Ising chain, with J₁, J₂, J₄, K and h

An infinite chain has spins σ = ±1. The energy is the sum over i of w = J₁σᵢ₋₁σᵢ + J₂σᵢ₋₂σᵢ + J₄σᵢ₋₄σᵢ + Kσᵢ₋₄σᵢ₋₃σᵢ₋₁σᵢ − hσᵢ. Bound the least energy per site, E₀, over all sequences, for (J₁, J₂, J₄, K, h) = (4, 2, 1, 1, 4) and (3, −4, 8, 2, 16).

A sequence is a walk v → v′ on 16 states, the last four symbols, and w(x) is the cost of appending x. For any function u, u(v′) − u(v) telescopes, so E₀ ≥ min [w + u(v′) − u(v)] over all steps. Any cycle's mean cost is an upper bound, and the best u reaches the minimum mean cycle.

For (4, 2, 1, 1, 4), no step is cheaper than appending + to −−−−, so E₀ ≥ −4 − 2 − 1 − 1 − 4 = −12. Howard's policy iteration chooses one step p from each state, at first the cheapest. It keeps the best cycle, reroutes the states that miss it, and solves u(v) = w − (cycle mean) + u(v′) along p. The next round takes the steps of least w + u(v′). The table gives each round's p, after rerouting, and its u.

v | w(+) | w(−) | p₁ | u₁ | p₂ | u₂
++++ | 4 | −4 | − | −14/3 | − | −18/5
+++− | −6 | 6 | + | −10/3 | + | −14/5
++−+ | 0 | 0 | + | 0 | − | 0
++−− | −10 | 10 | + | −28/3 | + | −44/5
+−++ | 2 | −2 | − | −8/3 | − | −8/5
+−+− | −4 | 4 | + | −16/3 | + | −16/5
+−−+ | −2 | 2 | + | −2 | − | −2
+−−− | −8 | 8 | + | −22/3 | + | −34/5
−+++ | 0 | 0 | + | −2 | + | −2/5
−++− | −6 | 6 | + | −10/3 | + | −14/5
−+−+ | −4 | 4 | + | −4 | + | −12/5
−+−− | −10 | 10 | + | −28/3 | + | −44/5
−−++ | 2 | −2 | − | −8/3 | − | −8/5
−−+− | −8 | 8 | + | −28/3 | + | −36/5
−−−+ | −2 | 2 | + | −2 | − | −2
−−−− | −12 | 12 | + | −34/3 | + | −54/5

Gaps are relative to the full range of the energy per site, from the minimum to the maximum mean cycle, 76/5.
Round 1: repeating (+−+) gives E₀ ≤ −8/3. A worst step, ++−+ → +−+−, gives E₀ ≥ −16/3, a gap of 18%.
Round 2: repeating (−++−+) gives E₀ ≤ −16/5. Take u = u₂. Then no excess Δ = w + u(v′) − u(v) + 16/5 is negative:

v | u | Δ(+) | Δ(−)
++++ | −18/5 | 36/5 | 0
+++− | −14/5 | 0 | 16/5
++−+ | 0 | 8/5 | 0
++−− | −44/5 | 0 | 76/5
+−++ | −8/5 | 32/5 | 0
+−+− | −16/5 | 0 | 8/5
+−−+ | −2 | 8/5 | 0
+−−− | −34/5 | 0 | 36/5
−+++ | −2/5 | 0 | 4/5
−++− | −14/5 | 0 | 16/5
−+−+ | −12/5 | 0 | 32/5
−+−− | −44/5 | 0 | 76/5
−−++ | −8/5 | 32/5 | 0
−−+− | −36/5 | 0 | 48/5
−−−+ | −2 | 8/5 | 0
−−−− | −54/5 | 0 | 76/5

Δ vanishes along +−+− → −+−+ → +−++ → −++− → ++−+ → +−+−, which repeats (++−+−), so E₀ = (J₂ + K − 3J₁ − 3J₄ − h)/5 = −16/5. No other cycle ties. A cheapest fault, …(++−+−) ++−++−+− (++−+−)…, pays 8/5 on ++−+ → +−++. Now vary h ≥ 0 alone. As E₀ is concave, certificates at the crossings and limits (not shown) prove the whole table.

a ground state | E₀ | range
(++−+−−+−) | −3 | 0 ≤ h ≤ 3
(++−+−) | (−12 − h)/5 | 3 ≤ h ≤ 8
(++++−) | (4 − 3h)/5 | 8 ≤ h ≤ 18
(+) | 8 − h | h ≥ 18

For (3, −4, 8, 2, 16), no step is cheaper than appending + to −−+−, so E₀ ≥ −3 − 4 − 8 − 2 − 16 = −33.

v | w(+) | w(−) | p₁ | u₁ | p₂ | u₂ | p₃ | u₃
++++ | −7 | 7 | + | 0 | − | 52/5 | − | 0
+++− | −17 | 17 | + | −46 | + | −34/5 | + | −130/7
++−+ | 1 | −1 | − | −36 | − | 0 | − | −92/7
++−− | −9 | 9 | + | −34 | + | −74/5 | + | −186/7
+−++ | −11 | 11 | + | −24 | − | 12/5 | + | −104/7
+−+− | −13 | 13 | + | −42 | + | −46/5 | + | −166/7
+−−+ | −3 | 3 | + | −32 | − | −16 | − | −204/7
+−−− | −5 | 5 | + | −42 | − | −118/5 | − | −190/7
−+++ | −27 | 27 | + | −20 | + | −32/5 | + | −108/7
−++− | −29 | 29 | + | −58 | + | −94/5 | + | −214/7
−+−+ | −19 | 19 | + | −36 | + | −32/5 | + | −156/7
−+−− | −21 | 21 | + | −46 | + | −134/5 | + | −270/7
−−++ | −23 | 23 | + | −36 | + | −96/5 | + | −188/7
−−+− | −33 | 33 | + | −62 | + | −146/5 | + | −306/7
−−−+ | −15 | 15 | + | −44 | + | −24 | + | −212/7
−−−− | −25 | 25 | + | −62 | + | −194/5 | + | −306/7

Gaps are relative to the full range, 256/7.
Round 1: repeating (+) gives E₀ ≤ −7. The worst step, ++++ → +++−, gives E₀ ≥ 7 − 46 = −39, a gap of 88%.
Round 2: repeating (−++−+) gives E₀ ≤ −51/5. The worst step, +−++ → −+++, gives E₀ ≥ −11 − 32/5 − 12/5 = −99/5, a gap of 26%.
Round 3: repeating (−+−++++) gives E₀ ≤ −81/7. Take u = u₃. Then no excess Δ = w + u(v′) − u(v) + 81/7 is negative:

v | u | Δ(+) | Δ(−)
++++ | 0 | 32/7 | 0
+++− | −130/7 | 0 | 144/7
++−+ | −92/7 | 76/7 | 0
++−− | −186/7 | 0 | 20
+−++ | −104/7 | 0 | 48/7
+−+− | −166/7 | 0 | 68/7
+−−+ | −204/7 | 76/7 | 0
+−−− | −190/7 | 24/7 | 0
−+++ | −108/7 | 0 | 248/7
−++− | −214/7 | 0 | 312/7
−+−+ | −156/7 | 0 | 204/7
−+−− | −270/7 | 0 | 44
−−++ | −188/7 | 0 | 216/7
−−+− | −306/7 | 0 | 348/7
−−−+ | −212/7 | 0 | 92/7
−−−− | −306/7 | 0 | 256/7

Δ vanishes along +−+− → −+−+ → +−++ → −+++ → ++++ → +++− → ++−+ → +−+−, which repeats (++++−+−), so E₀ = (3J₂ − J₁ − J₄ − 5K − 3h)/7 = −81/7. No other cycle ties. A cheapest fault, …(++++−+−) +++++−+− (++++−+−)…, pays 32/7 on ++++ → ++++. Now vary h ≥ 0 alone.

a ground state | E₀ | range
(++−+−−+−) | −19/2 | 0 ≤ h ≤ 21/2
(++++−+−−+−) | (−37 − h)/5 | 21/2 ≤ h ≤ 47/4
(++++−+−) | (−33 − 3h)/7 | 47/4 ≤ h ≤ 24
(+) | 9 − h | h ≥ 24